Density-matrix bounds for phosgene (COCl₂) as the C–O bond stretches, (8e, 8o)

The model geometry is planar C2v, with these bond lengths in Å: each C–Cl 1.73; C–O 1.18. Angle: Cl1–C–Cl2 112°. From there C–O is set to r = 1.18, 1.4, 1.7, 2, 2.4 and 2.9 Å, the pieces moving rigidly. At each point H is the Coulomb Hamiltonian of 8 electrons in the 8 natural orbitals of a ¹A₁ CASSCF/cc-pVDZ solution, with 20 inner orbitals (9 a₁, 2 a₂, 2 b₁, 7 b₂) kept full. This finite model is defined by its integrals in double precision, and its lower bounds say nothing about the continuum.

Orbitals at 1.18 Å (C2v labels; main atomic weights):
1 (a₁): σ(C–O); O 2p 58%, C 2s 26%
2 (b₂): σ(C–Cl); Cl 3p 59%, C 2p 37%
3 (a₁): σ(C–Cl); Cl 3p 47%, C 2p 28%
4 (b₁): π(C–O); O 2p 64%, C 2p 34%
5 (b₁): π*(C–O); C 2p 57%, O 2p 34%
6 (a₁): σ*(C–Cl); C 2s 42%, Cl 3p 41%
7 (b₂): σ*(C–Cl); C 2p 47%, Cl 3p 29%, non-valence 10%
8 (a₁): σ*(C–O); C 2p 42%, O 2p 20%, O 2s 14%, non-valence 11%

E(r) is H's lowest singlet eigenvalue, in millihartree (mEh) from −1031.730 hartree. The correlation energy will mean its depth below the restricted Hartree–Fock solution of H that is reached from Φ, the closed-shell determinant of these orbitals with most weight in that state. How do the lower bounds hold up along this path, and do MP2 or coupled cluster fall below them?

Energy bounds are rounded outwards (lower ones down, upper ones up), and MP2, CCSD and CCSD(T) energies towards E. The bounds' gaps, and the percentages that follow, come from the printed numbers.

⟨H⟩ is linear in the one- and two-electron density matrices (the moments), so its minimum under conditions that every state obeys is a lower bound, here certified in interval arithmetic. The minimizing moments are called the optimum. With annihilators a, occupations n = a†a and their total N, ⟨B†B⟩ ≥ 0 for any linear combination B of monomials aa (D), a†a† (Q) or a†a (G). For aaa (T1) or a†aa (T2), the three-electron terms cancel in ⟨B†B + BB†⟩ ≥ 0. The moments are spin-invariant, and obey the sum rules ⟨X(N − 8)⟩ = ⟨XS_z⟩ = 0 for X = 1 or a†a.

Full CI gives the trial state Ψ (¹A₁), which is numerically exact, so the gaps below are the lower bounds' own slack.
r | natural occupations | weight of Φ | correlation energy | E ≤
1.18 Å | 1.98 1.98 1.97 1.94 0.06 0.03 0.02 0.02 | 0.94 | 116 | −116.018
1.4 Å | 1.97 1.97 1.96 1.89 0.11 0.05 0.03 0.02 | 0.90 | 149 | −72.769
1.7 Å | 1.97 1.97 1.89 1.77 0.23 0.11 0.03 0.03 | 0.82 | 186 | 26.59
2 Å | 1.97 1.97 1.76 1.54 0.46 0.25 0.03 0.03 | 0.66 | 181 | 96.85
2.4 Å | 1.97 1.97 1.44 1.19 0.81 0.56 0.03 0.03 | 0.39 | 169 | 134.730
2.9 Å | 1.97 1.97 1.19 1.05 0.95 0.81 0.03 0.03 | 0.25 | 171 | 144.256

Lower bounds, with each gap as a share of the correlation energy:
r | DQ | DQG | DQG+T1 | DQG+T1+T2
1.18 Å | −617 (432%) | −129.38 (12%) | −119.60 (3.1%) | −116.413 (0.34%)
1.4 Å | −726 (438%) | −91.49 (13%) | −78.68 (4.0%) | −73.689 (0.62%)
1.7 Å | −935 (517%) | 0.1 (14%) | 16.80 (5.3%) | 24.22 (1.3%)
2 Å | −1089 (655%) | 68.4 (16%) | 85.66 (6.2%) | 93.38 (1.9%)
2.4 Å | −1191 (784%) | 112.1 (13%) | 126.96 (4.6%) | 132.855 (1.1%)
2.9 Å | −1272 (828%) | 126.65 (10%) | 139.74 (2.6%) | 143.491 (0.45%)
mean seconds | 0.05 | 0.09 | 0.2 | 1.3

Next is the DQG optimum, uncertified. An eigenvalue is the least value of a condition's mean square over B with coefficients of norm 1 (– if above −10⁻⁵).
r | DQG gap | largest difference from Ψ's occupations | T1 eigenvalue | T2 eigenvalue | gap closed by T1
1.18 Å | 13.362 | 0.0086 | −0.0073 | −0.011 | 73%
1.4 Å | 18.721 | 0.015 | −0.012 | −0.017 | 68%
1.7 Å | 26.49 | 0.018 | −0.020 | −0.030 | 63%
2 Å | 28.45 | 0.069 | −0.030 | −0.049 | 61%
2.4 Å | 22.63 | 0.060 | −0.042 | −0.070 | 66%
2.9 Å | 17.606 | 0.063 | −0.061 | −0.11 | 74%

At 1.18 Å, Ψ has the leading weights |22220000⟩ 0.937, |22202000⟩ 0.022, |21120110⟩ 0.0074 (digits are occupations of that point's natural orbitals, in order). The DQG optimum violates T1, for example on orbitals 2 [σ(C–Cl)] and 6, 7 [σ*(C–Cl)]. Take B₁ = a₇↑a₆↑a₂↓ and B₂ = a₇↑a₆↓a₂↑ (braces are anticommutators).
rounded mean of | Ψ | DQG
{B₁†, B₁} = n₂↓n₆↑n₇↑ + (1−n₂↓)(1−n₆↑)(1−n₇↑) = 1 − n₂↓ − n₆↑ − n₇↑ + n₂↓n₆↑ + n₂↓n₇↑ + n₆↑n₇↑ | 0.0022 | −0.0002
{B₂†, B₂} = n₂↑n₆↓n₇↑ + (1−n₂↑)(1−n₆↓)(1−n₇↑) | 0.0024 | −0.0003
{B₁†, B₂} = [n₇↑ + (1−n₇↑)]a†₂↓a†₆↑a₆↓a₂↑ = a†₂↓a†₆↑a₆↓a₂↑ | 0.0014 | 0.0025
The last column's −0.0003 for B₂ is already impossible, and the cross term makes it worse. For B = B₁ − B₂, ⟨B†B + BB†⟩ = −0.0002 − 0.0003 − 2×0.0025 = −0.0055, against 0.0018 in Ψ. Alone, this 2×2 block gives E ≥ −129.24, closing 1.0% of the gap.

That optimum also violates T2, for example on orbitals 1 [σ(C–O)], 4 [π(C–O)], 5 [π*(C–O)], 7 [σ*(C–Cl)] and 8 [σ*(C–O)]. Take B₁ = a†₅↓a₈↑a₇↑ and B₂ = a†₄↓a₇↑a₁↑.
rounded mean of | Ψ | DQG
{B₁†, B₁} = (1−n₅↓)n₇↑n₈↑ + n₅↓(1−n₇↑)(1−n₈↑) = n₅↓ − n₅↓n₇↑ − n₅↓n₈↑ + n₇↑n₈↑ | 0.0261 | 0.0302
{B₂†, B₂} = n₁↑(1−n₄↓)n₇↑ + (1−n₁↑)n₄↓(1−n₇↑) | 0.0059 | −0.0003
{B₁†, B₂} = −[n₇↑ + (1−n₇↑)]a†₄↓a†₈↑a₅↓a₁↑ = −a†₄↓a†₈↑a₅↓a₁↑ | 0.0062 | 0.0064
The last column's −0.0003 for B₂ is already impossible, and the cross term makes it worse. For B = B₁ − 3B₂, ⟨B†B + BB†⟩ = 0.0302 − 9×0.0003 − 6×0.0064 = −0.0109, against 0.0420 in Ψ. Alone, this 2×2 block gives E ≥ −129.36, closing 0.1% of the gap.

At 2 Å, where the DQG gap is largest in mEh, Ψ has the leading weights |22220000⟩ 0.661, |22202000⟩ 0.149, |22111100⟩ 0.071. The DQG optimum violates T1, for example on orbitals 3 [σ(C–O)], 4 [π(C–O)], 5 [π*(C–O)] and 6 [σ*(C–O)]. Take B₁ = a₆↓a₄↑a₃↑ and B₂ = a₅↑a₄↓a₄↑.
rounded mean of | Ψ | DQG
{B₁†, B₁} = n₃↑n₄↑n₆↓ + (1−n₃↑)(1−n₄↑)(1−n₆↓) = 1 − n₃↑ − n₄↑ − n₆↓ + n₃↑n₄↑ + n₃↑n₆↓ + n₄↑n₆↓ | 0.005 | 0.000
{B₂†, B₂} = n₄↑n₄↓n₅↑ + (1−n₄↑)(1−n₄↓)(1−n₅↑) | 0.003 | −0.004
{B₁†, B₂} = −[n₄↑ + (1−n₄↑)]a†₃↑a†₆↓a₅↑a₄↓ = −a†₃↑a†₆↓a₅↑a₄↓ | 0.000 | 0.012
The last column's −0.004 for B₂ is already impossible, and the cross term makes it worse. For B = B₁ − B₂, ⟨B†B + BB†⟩ = 0.000 − 0.004 − 2×0.012 = −0.028, against 0.008 in Ψ. Alone, this 2×2 block gives E ≥ 69.1, closing 2.5% of the gap.

That optimum also violates T2, for example on orbitals 3 [σ(C–O)], 4 [π(C–O)], 5 [π*(C–O)] and 6 [σ*(C–O)]. Take B₁ = a†₃↓a₄↑a₃↑ and B₂ = a†₅↓a₆↑a₃↑.
rounded mean of | Ψ | DQG
{B₁†, B₁} = n₃↑(1−n₃↓)n₄↑ + (1−n₃↑)n₃↓(1−n₄↑) = n₃↓ − n₃↑n₃↓ + n₃↑n₄↑ − n₃↓n₄↑ | 0.004 | 0.000
{B₂†, B₂} = n₃↑(1−n₅↓)n₆↑ + (1−n₃↑)n₅↓(1−n₆↑) | 0.005 | −0.004
{B₁†, B₂} = [n₃↑ + (1−n₃↑)]a†₄↑a†₅↓a₆↑a₃↓ = a†₄↑a†₅↓a₆↑a₃↓ | 0.000 | −0.012
The last column's −0.004 for B₂ is already impossible, and the cross term makes it worse. For B = B₁ + B₂, ⟨B†B + BB†⟩ = 0.000 − 0.004 − 2×0.012 = −0.028, against 0.009 in Ψ. Alone, this 2×2 block gives E ≥ 69.1, closing 2.5% of the gap.

At 2.9 Å, Ψ has the leading weights |22220000⟩ 0.249, |22111100⟩ 0.225, |22202000⟩ 0.214. The DQG optimum violates T1, for example on orbitals 3 [σ(C–O)], 4 [π(C–O)], 5 [π*(C–O)] and 6 [σ*(C–O)]. Take B₁ = a₆↑a₄↓a₄↑ and B₂ = a₅↑a₄↑a₃↓.
rounded mean of | Ψ | DQG
{B₁†, B₁} = n₄↑n₄↓n₆↑ + (1−n₄↑)(1−n₄↓)(1−n₆↑) = 1 − n₄↑ − n₄↓ − n₆↑ + n₄↑n₄↓ + n₄↑n₆↑ + n₄↓n₆↑ | 0.370 | 0.466
{B₂†, B₂} = n₃↓n₄↑n₅↑ + (1−n₃↓)(1−n₄↑)(1−n₅↑) | 0.155 | 0.020
{B₁†, B₂} = −[n₄↑ + (1−n₄↑)]a†₄↓a†₆↑a₅↑a₃↓ = −a†₄↓a†₆↑a₅↑a₃↓ | 0.237 | 0.168
In the last column the cross term's size exceeds the Cauchy–Schwarz limit √(0.466×0.020) = 0.097. For B = B₁ − 2B₂, ⟨B†B + BB†⟩ = 0.466 + 4×0.020 − 4×0.168 = −0.126, against 0.042 in Ψ. Alone, this 2×2 block, the better of two tried, gives E ≥ 126.87, closing 1.2% of the gap.

MP2, CCSD (iterated from the CISD amplitudes) and CCSD(T) are floating-point values for the same H, on the restricted Hartree–Fock solution that Φ relaxes to. A value below a lower bound is marked with the first rung that shows it. A – means that the method was not run, the reference being too poor, or did not converge. A ? means that the printed bounds do not decide. Unmarked values lie above E.
r | HOMO–LUMO gap (hartree) | MP2 | CCSD | CCSD(T)
1.18 Å | 0.86 | −96.7 | −114.99 | −115.61
1.4 Å | 0.65 | −49.5 | −70.0 | −71.66
1.7 Å | 0.49 | 89.4 | 37.3 | 25.69 ?
2 Å | 0.49 | 220.6 | 113.3 | 86.2 < DQG+T1+T2
2.4 Å | 0.48 | 263.6 | – | –
2.9 Å | 0.48 | 277.7 | – | –
CCSD(T) is below this H's exact energy at 2 Å, by at least 93.38 − 86.2 = 7.18 mEh (4.0% of the correlation energy).

One point's lower bound and another's upper bound enclose E(2.9 Å) − E(1.18 Å), which the trial energies put at 260.274.
conditions | at least | at most | width over that
DQG | 126.65 − (−116.018) = 242.668 | 144.256 − (−129.38) = 273.636 | 12%
DQG+T1 | 139.74 − (−116.018) = 255.758 | 144.256 − (−119.60) = 263.856 | 3.1%
DQG+T1+T2 | 143.491 − (−116.018) = 259.509 | 144.256 − (−116.413) = 260.669 | 0.45%
DQG proves that 1.18 Å is the lowest of these points in this orbital space, whereas DQ cannot rule out 1.4 Å, 1.7 Å, 2 Å, 2.4 Å or 2.9 Å.